Weighted Anderson clusters for the spin-1 Heisenberg period-three chain

Each cell n ∈ ℤ has spins aₙ, bₙ and cₙ of length 1 (ħ = 1), and

H = Σₙ [aₙ·bₙ + 0.5 bₙ·cₙ + 1.5 cₙ·aₙ₊₁].

Bound the ground-state energy per cell, e, by sharing each coupling among its copies in a finite cluster, equally and then optimally.

Gaps and percentage ranges come from the printed, rounded bounds, and the ranges are rounded outwards (lower ends down, upper ends up).

If the translates of K add up to H, then e is at least K's lowest level. All bounds are verified and rounded outwards. On the consecutive sites b₁, c₁, a₂, b₂ (written b₁…b₂), equal shares give

K = a₂·b₂ + (1/2) b₁·c₁ + (3/2) c₁·a₂.

For total spin 0, with b₁ + c₁ of length 0, 1 or 2, the matrix is [[−3, √3, 0], [√3, −9/4, √15/4], [0, √15/4, −3/4]]. The sectors of K begin at −4.5 for total spin 0 (3 multiplets), −4.247 for 1 (6), −3.552 for 2 (6), −1 for 3 (3) and 3 for 4 (1). So e ≥ −4.5.

On b₁…c₂, equal shares give

K = a₂·b₂ + (1/4) (b₁·c₁ + b₂·c₂) + (3/2) c₁·a₂.

The lowest sectors of K begin at −4.242 for total spin 0 (6 multiplets), −4.3964 for 1 (15), −4.012 for 2 (15) and −3.449 for 3 (10). So e ≥ −4.397.

The lowest multiplet has ⟨b₁·c₁⟩ = −1.14 and ⟨b₂·c₂⟩ = −1.43. To first order, moving part of a positive coupling to a copy with a higher mean raises the level. Optimizing and rounding gives

K = a₂·b₂ + 0.32 b₁·c₁ + 0.18 b₂·c₂ + 1.5 c₁·a₂.

The lowest sectors of K begin at −4.239 for total spin 0, −4.3854 for 1, −4.025 for 2 and −3.469 for 3. So e ≥ −4.386.

Matrix-product states of bond dimension χ give e ≤ −4.112 (χ = 2), −4.226 (χ = 4), −4.293 (χ = 8) and −4.295 (χ = 16 to 48). For 8 of the 16 clusters tried, picked by their results, the table has the lower bound with equal shares, that level's total spin, and the bound with optimized shares. A gap is the distance to −4.295 as a fraction of |e| ≈ 4.295.

cluster | spins | states | equal shares | total spin | gap | optimized | gap | time
b₁…b₂ | 4 | 81 | −4.5 | 0 | 4.8% | −4.5 | 4.8% | 0.01 s
b₁…c₂ | 5 | 243 | −4.397 | 1 | 2.4% | −4.386 | 2.1% | 0.03 s
c₁…b₃ | 6 | 729 | −4.449 | 0 | 3.6% | −4.386 | 2.1% | 0.08 s
a₁…a₃ | 7 | 2187 | −4.598 | 1 | 7.1% | −4.354 | 1.4% | 0.2 s
b₁…b₃ | 7 | 2187 | −4.342 | 1 | 1.1% | −4.329 | 0.79% | 0.1 s
c₁…c₃ | 7 | 2187 | −4.395 | 1 | 2.3% | −4.343 | 1.1% | 0.1 s
b₁…c₃ | 8 | 6561 | −4.387 | 0 | 2.1% | −4.329 | 0.79% | 0.4 s
c₁…b₄ | 9 | 19683 | −4.340 | 1 | 1.0% | −4.314 | 0.44% | 1 s

So −4.314 ≤ e ≤ −4.295. The lower bound comes from the row c₁…b₄, whose shares are listed below. Optimized, b₁…b₃ already beats the −4.340 of nine spins with equal shares. The cluster a₁…a₃, which cuts c₀·a₁ on the left and a₃·b₃ on the right, leaves an optimized gap of 0.059, which is 1.7 times the 0.034 of b₁…b₃, which cuts a₁·b₁ on the left and b₃·c₃ on the right. On b₁…b₃ optimizing gains 0.013. With the rest kept equal, reweighting aₙ·bₙ alone recovers 9% of the unrounded gain; bₙ·cₙ alone, 34%; cₙ·aₙ₊₁ alone, 0.3% (separate gains need not add up).

On c₁…b₄, the rounded shares below, listed from left to right, prove e ≥ −4.314. At the optimum, some state of the lowest level gives all copies of a term one mean. The means are uncertified.

term | copies' means at equal shares | new shares | common mean at the optimum | trial state
aₙ·bₙ | −1.19, −1.34, −1.46 | 0.22, 0.56, 0.22 | −1.350 | −1.347
bₙ·cₙ | −1.28, −1.28 | 0.25, 0.25 | −1.203 | −1.180
cₙ·aₙ₊₁ | −1.71, −1.53, −1.50 | 0.2, 0.82, 0.48 | −1.575 | −1.573

The classical energy is −3, so fluctuations deepen it by 43.1 to 43.8%. Linear spin-wave theory gives −4.1931, above [−4.314, −4.295].

With coupling J on cₙ·aₙ₊₁, the cluster b₁…c₂ has these rounded best shares. The upper bounds use χ ≤ 16.

J | equal-share bound | shares of bₙ·cₙ | e ≥ | e ≤
0.375 | −2.803 | 0.1, 0.4 | −2.754 | −2.695
0.75 | −3.262 | 0.2, 0.3 | −3.257 | −3.182
2.25 | −5.669 | 0.4, 0.1 | −5.621 | −5.524
3 | −7.020 | 0.4, 0.1 | −6.927 | −6.832